Beyond T2 with three-electron density matrices: H₂BNCO with B–N at 1.7 Å, (8e, 8o)

The model geometry is planar C2v, with these bond lengths in Å: C–O 1.17; C–N 1.20; B–N 1.41; each B–H 1.20. Angles: O–C–N 180°, C–N–B 180°, H1–B–N 119°. From there B–N is set to 1.7 Å, the pieces moving rigidly. H is the Coulomb Hamiltonian of 8 electrons in the 8 natural orbitals of a ¹A₁ CASSCF/def2-SVP solution, with 10 inner orbitals (8 a₁, 2 b₂) kept full. This finite model is defined by its integrals in double precision, and its lower bounds say nothing about the continuum.

Orbitals (C2v labels; main atomic weights; outer means beyond the valence shells):
1 (b₁): π(C–O, C–N); C 2p 40%, O 2p 38%
2 (a₁): σ(B–N); N 2p 37%, N 2s 32%, B 2p 25%
3 (b₂): mixed; N 2p 70%, C 2p 15%
4 (b₁): mixed π; N 2p 52%, O 2p 41%
5 (b₁): π*(C–O, C–N); C 2p 55%, N 2p 21%
6 (b₂): in-plane π*(C–O, C–N); C 2p 49%, N 2p 25%, non-valence 14%
7 (a₁): σ*(B–N); B 2p 41%, B 2s 20%, N 2p 16%, non-valence 10%
8 (b₁): partly outer

The determinant Φ with occupations |22220000⟩ lies at −192.8698 hartree. E is H's lowest singlet eigenvalue, in millihartree (mEh) from there, and −E will be called the correlation energy. How much of the gap that the two-electron conditions leave do the four three-electron conditions close, and which of them matter?

Energy bounds are rounded outwards (lower ones down, upper ones up). The gaps and percentages that follow come from the printed numbers, except the last sentence's shares, which are rounded to add up to 100%.

⟨H⟩ is linear in the one- and two-electron density matrices (the moments), so its minimum under conditions that every state obeys is a lower bound, here certified in interval arithmetic. The minimizing moments are called the optimum. With annihilators a, occupations n = a†a and their total N, ⟨B†B⟩ ≥ 0 for any linear combination B of monomials aa (D), a†a† (Q) or a†a (G). For aaa (T1) or a†aa (T2), the three-electron terms cancel in ⟨B†B + BB†⟩ ≥ 0. The moments are spin-invariant, and obey the sum rules ⟨X(N − 8)⟩ = ⟨XS_z⟩ = 0 for X = 1 or a†a.

Full CI (492 ¹A₁ functions) gives a state Ψ with the leading weights |22220000⟩ 0.939, |22111100⟩ 0.011, |22020200⟩ 0.0091, |22202000⟩ 0.0078, |20220020⟩ 0.0059, |12211001⟩ 0.0048. Ψ proves E ≤ −111.0920 and is numerically exact, so a lower bound's gap to that is its own slack. With two-electron moments alone:
conditions | E ≥ | gap | gap over −E | seconds
DQG | −119.56 | 8.468 | 7.6% | 0.2
DQG+T1 | −115.06 | 3.968 | 3.6% | 0.5
DQG+T1+T2 | −111.553 | 0.461 | 0.41% | 3.3

T1 and T2 each ask only that a sum of two squares be positive. With three-electron moments as further unknowns, each square can be held positive alone: ⟨B†B⟩ ≥ 0 for B of type aaa (D3) and a†a†a† (Q3), which add up to T1, and a†aa (E3) and a†a†a (F3), which add up to T2. The sum rules, now also with X = a†a†aa, tie the 56 electron triples to the 28 pairs. The unknowns grow from 352 to 4,488, and the new conditions are matrices of these sizes, by spatial symmetry.
operators | a₁ | a₂ | b₁ | b₂
D3, Q3, spin 1/2 | 42 | 32 | 52 | 42
D3, Q3, spin 3/2 | 14 | 16 | 12 | 14
E3, F3, spin 1/2 | 128 | 96 | 160 | 128
E3, F3, spin 3/2 | 56 | 48 | 64 | 56

Each line below adds some of them to DQG+T1+T2. An eigenvalue is the least value of a condition's mean square over B with coefficients of norm 1, and the last column has those below −10⁻⁵ of the conditions left out, at the optimum found. That optimum is uncertified. Its three-electron moments do not enter ⟨H⟩ and need not be unique, so one violated inequality can sometimes be mended at no cost, even where the whole condition cannot.
added | E ≥ | gap over −E | share of the DQG+T1+T2 gap closed | seconds | eigenvalues
D3 and Q3 | −111.553 | 0.41% | 0% | 80 | E3 −0.0042, F3 −0.0045
E3 | −111.2051 | 0.10% | 75% | 80 | Q3 −0.00051, F3 −0.00073
F3 | −111.2250 | 0.12% | 71% | 74 | D3 −0.00069, Q3 −0.00001, E3 −0.00098
E3 and F3 | −111.1254 | 0.030% | 93% | 83 | –
all four | −111.1249 | 0.030% | 93% | 90 | –

With D3 and Q3, the optimum violates F3, for example on orbitals 1 [π(C–O, C–N)] and 4 [mixed π]. For B = a†₁↑a†₄↑a₄↓, B†B = (1−n₁↑)(1−n₄↑)n₄↓ = n₄↓ − n₁↑n₄↓ − n₄↑n₄↓ + n₁↑n₄↑n₄↓ has the mean 0.00005 in Ψ, but −0.00010 in that optimum. T2 lets this pass, because the optimum's ⟨BB†⟩ is about 0.0083, which makes up for it. Imposing this inequality alone gains next to nothing.

With E3, the optimum violates F3, for example on orbitals 1 [π(C–O, C–N)], 2 [σ(B–N)] and 4 [mixed π]. Take B₁ = a†₁↑a†₂↑a₁↓ and B₂ = a†₁↑a†₄↑a₂↓.
rounded mean of | Ψ | optimum
B₁†B₁ = (1−n₁↑)n₁↓(1−n₂↑) = n₁↓ − n₁↑n₁↓ − n₁↓n₂↑ + n₁↑n₁↓n₂↑ | 0.00019 | 0.00014
B₂†B₂ = (1−n₁↑)n₂↓(1−n₄↑) | 0.00011 | 0.00009
B₁†B₂ = (1−n₁↑)a†₁↓a†₄↑a₂↓a₂↑ | −0.00001 | −0.00019
In the last column the cross term's size exceeds the Cauchy–Schwarz limit √(0.00014×0.00009) = 0.00011. For B = B₁ + B₂, ⟨B†B⟩ = 0.00014 + 0.00009 − 2×0.00019 = −0.00015, against 0.00028 in Ψ. T2 lets this pass, because the optimum's ⟨BB†⟩ is about 0.013, which makes up for it. Imposing this 2×2 block alone gains next to nothing.

With F3, the optimum violates E3, for example on orbitals 1 [π(C–O, C–N)], 4 [mixed π], 7 [σ*(B–N)] and 8 [partly outer]. Take B₁ = a†₇↓a₁↓a₁↑, B₂ = a†₇↓a₄↓a₄↑ and B₃ = a†₇↓a₈↓a₈↑.
rounded mean of | Ψ | optimum
B₁†B₁ = n₁↑n₁↓(1−n₇↓) = n₁↑n₁↓ − n₁↑n₁↓n₇↓ | 0.97364 | 0.97354
B₂†B₂ = n₄↑n₄↓(1−n₇↓) | 0.95909 | 0.95898
B₃†B₃ = (1−n₇↓)n₈↑n₈↓ | 0.00158 | 0.00136
B₁†B₂ = (1−n₇↓)a†₁↑a†₁↓a₄↓a₄↑ | 0.00693 | 0.00698
B₁†B₃ = (1−n₇↓)a†₁↑a†₁↓a₈↓a₈↑ | −0.01756 | −0.01763
B₂†B₃ = (1−n₇↓)a†₄↑a†₄↓a₈↓a₈↑ | −0.03355 | −0.03369
For B = B₁ + 2B₂ + 48B₃, the last column gives ⟨B†B⟩ = 0.97354 + 4×0.95898 + 2304×0.00136 + 4×0.00698 − 96×0.01763 − 192×0.03369 = −0.19014, against 0.35068 in Ψ. T2 lets this pass, because the optimum's ⟨BB†⟩ is about 24, which makes up for it. Imposing this 3×3 block alone gives E ≥ −111.2245, closing 0.4% of the gap of that rung.

The optima can be compared with Ψ. In this selection, n with no arrow counts both spins, and S is an orbital's spin.
rounded mean of | Ψ | all four | DQG+T1+T2 | DQG
n₁ | 1.979 | 1.979 | 1.979 | 1.975
n₂ | 1.975 | 1.975 | 1.975 | 1.972
n₃ | 1.961 | 1.961 | 1.960 | 1.955
n₄ | 1.958 | 1.958 | 1.958 | 1.956
n₅ | 0.050 | 0.050 | 0.050 | 0.051
n₆ | 0.040 | 0.040 | 0.040 | 0.045
n₇ | 0.024 | 0.024 | 0.024 | 0.029
n₈ | 0.013 | 0.013 | 0.014 | 0.016
a†₆↑a†₆↓a₃↓a₃↑ | −0.097 | −0.097 | −0.098 | −0.101
a†₅↑a†₅↓a₄↓a₄↑ | −0.089 | −0.089 | −0.089 | −0.088
a†₇↑a†₇↓a₂↓a₂↑ | −0.079 | −0.079 | −0.079 | −0.086
S₃·S₆ | −0.012 | −0.012 | −0.012 | −0.015
S₄·S₅ | −0.009 | −0.009 | −0.009 | −0.010

So −111.1249 ≤ E ≤ −111.0920. The three-electron conditions divide the gap by about 0.461/0.0329 = 14, for 27 times the run time. What is left is the sum of the certificate's squares in Ψ. In the one found, before rounding, E3 holds 51%, F3 holds 46% and the others 3%.